The scattering parameter of the finite-range potential 1 + 3r² in two dimensions, |m| = 1, bounded by its Born series

In the continuum in two dimensions, H = −∇² + g v(r) (ħ = 1, mass ½), with v(r) = 1 + 3r² for r < 1 and v = 0 beyond. At zero energy and |m| = 1 the radial function R approaches r − a/r. How tightly do N Born terms confine a at g = 3 and g = −1.2, and what changes with |m| = 2?

Bounds are rounded outwards (lower ones down, upper ones up), as is the limit on the eigenvalues x, but coefficients in formulas go to the nearest. Percentages, except shares of μ, come from the printed numbers.

Expand R/r = Σ(−g)ⁿfₙ from the free solution f₀ = 1. Later orders are bounded and solve −fₙ₊₁″ − 3fₙ₊₁′/r = v fₙ with fₙ₊₁′(1) = −2fₙ₊₁(1). Then a = m₀g − m₁g² + m₂g³ − …, with mₙ = fₙ₊₁(1).

v f₀ = 1 + 3r²
f₁ = 5/8 − r²/8 − r⁴/8
m₀ = 3/8 = 0.375
v f₁ = 5/8 + 7r²/4 − r⁴/2 − 3r⁶/8
f₂ = 119/384 − 5r²/64 − 7r⁴/96 + r⁶/96 + 3r⁸/640
m₁ = 167/960 ≈ 0.1739583
v f₂ = 119/384 + 109r²/128 − 59r⁴/192 − 5r⁶/24 + 23r⁸/640 + 9r¹⁰/640
f₃ = 4253/28800 − 119r²/3072 − 109r⁴/3072 + 59r⁶/9216 + r⁸/384 − 23r¹⁰/76800 − 3r¹²/35840
m₂ = 1765/21504 ≈ 0.08207775
v f₃ = 4253/28800 + 31049r²/76800 − 233r⁴/1536 − 461r⁶/4608 + 67r⁸/3072 + 577r¹⁰/76800 − 11r¹²/11200 − 9r¹⁴/35840
f₄ = 5052013/72253440 − 4253r²/230400 − 31049r⁴/1843200 + 233r⁶/73728 + 461r⁸/368640 − 67r¹⁰/368640 − 577r¹²/12902400 + 11r¹⁴/2508800 + r¹⁶/1146880
m₃ = 50069/1290240 ≈ 0.03880596
m₄ ≈ 0.01835233

These are moments of a positive measure μ on the eigenvalues x of the Birman–Schwinger kernel K = √v (−∇²)⁻¹ √v, and a = ∫ g dμ/(1 + gx). Here Tr K = 5/8 = 0.625, which exceeds each x, so 0 < x < 1/1.6. For g > −1.6, Jensen's inequality for dμ shows that (3g/8)/(1 + 167g/360) is below a for repulsion and above it for attraction. For x dμ it gives a ≤ 3g/8 − (167g²/960)/(1 + 8825g/18704). For (1 − 1.6x)dμ, whose mean is (m₁ − 1.6m₂)/(m₀ − 1.6m₁) = 2865/6496, it gives a ≥ (5887g/17925)/(1 + 2865g/6496) + (6679g/143400)/(1 + 5g/8). With m₀m₂ − m₁² = 6679/12902400, m₀m₃ − m₁m₂ = 5659/20643840 and m₁m₃ − m₂² ≈ 0.000013862, the two-point Gauss rule sharpens the first formula to (3g/8 + 78941g²/3205920)/(1 + 28295g/53432 + 0.0267791g²). Decimals are shown rounded, while these formulas, the Born sums and the bounds use unrounded ones. The tables use such rules for N moments, fixing nodes at the ends of the range as needed (Radau, Lobatto), and gaps are relative to a as found by direct integration.

At g = 3 the series diverges, its radius being below m₀/m₁ ≈ 2.156:
N | Born sum | lower | upper | gap
1 | 1.125 | 0.391 | 1.125 | 154%
2 | −0.4406 | 0.4703 | 0.581 | 23%
3 | 1.775 | 0.4727 | 0.47684 | 0.87%
4 | −1.368 | 0.475890 | 0.47645 | 0.12%
5 | 3.092 | 0.4758962 | 0.47590655 | 0.0022%
Direct integration (uncertified) gives 0.47590564, so the upper bound has 97% of the slack at N = 4. The hard sphere's a ≤ 1 beats the upper bound up to N = 1.

At g = −1.2 the sector has no bound state, since 1.2 < 1.6:
N | Born sum | lower | upper | gap
1 | −0.4500 | −1.80 | −0.45 | 131%
2 | −0.7005 | −1.46 | −1.015 | 43%
3 | −0.8423 | −1.061 | −1.02744 | 3.3%
4 | −0.9228 | −1.0310 | −1.0283854 | 0.25%
5 | −0.9685 | −1.028419 | −1.02839368 | 0.0025%
Direct integration (uncertified) gives −1.02839390, so the four-term sum misses by 10% and the Gauss rule by 0.00083%.

With |m| = 2, R approaches r² − a/r², R/r² = Σ(−g)ⁿfₙ, f₀ = 1 and −fₙ₊₁″ − 5fₙ₊₁′/r = v fₙ with fₙ₊₁′(1) = −4fₙ₊₁(1):
v f₀ = 1 + 3r²
f₁ = 5/16 − r²/12 − 3r⁴/32
m₀ = 13/96 ≈ 0.1354167
v f₁ = 5/16 + 41r²/48 − 11r⁴/32 − 9r⁶/32
f₂ = 71/1024 − 5r²/192 − 41r⁴/1536 + 11r⁶/1920 + 3r⁸/1024
m₁ = 97/3840 ≈ 0.02526042
v f₂ = 71/1024 + 559r²/3072 − 161r⁴/1536 − 571r⁶/7680 + 103r⁸/5120 + 9r¹⁰/1024
f₃ = 51739/3686400 − 71r²/12288 − 559r⁴/98304 + 161r⁶/92160 + 571r⁸/737280 − 103r¹⁰/716800 − 3r¹²/65536
m₂ = 101209/20643840 ≈ 0.004902625
m₃ = 474961/495452160
Now Tr K = 5/16 = 0.3125 and Tr K² = 21/512 ≈ 0.041016, so 0 < x < 1/4.9. For g > −4.9, 0.0242987g/(1 + 36497g/343296) + 0.111118g/(1 + 10g/49) ≤ a ≤ 13g/96 − (97g²/3840)/(1 + 101209g/521472). At g = 3 that is 0.26203 ≤ a ≤ 0.26257, around the integrated 0.2623616, a gap of 0.21% instead of 0.87%. The Gauss rule (13g/96 + 0.00608349g²)/(1 + 0.231463g + 0.00697270g²) gives a ≥ 0.2623585. Numerically, the largest x is 1/5.104 instead of 1/2.114, and its share of μ 94% instead of 98%.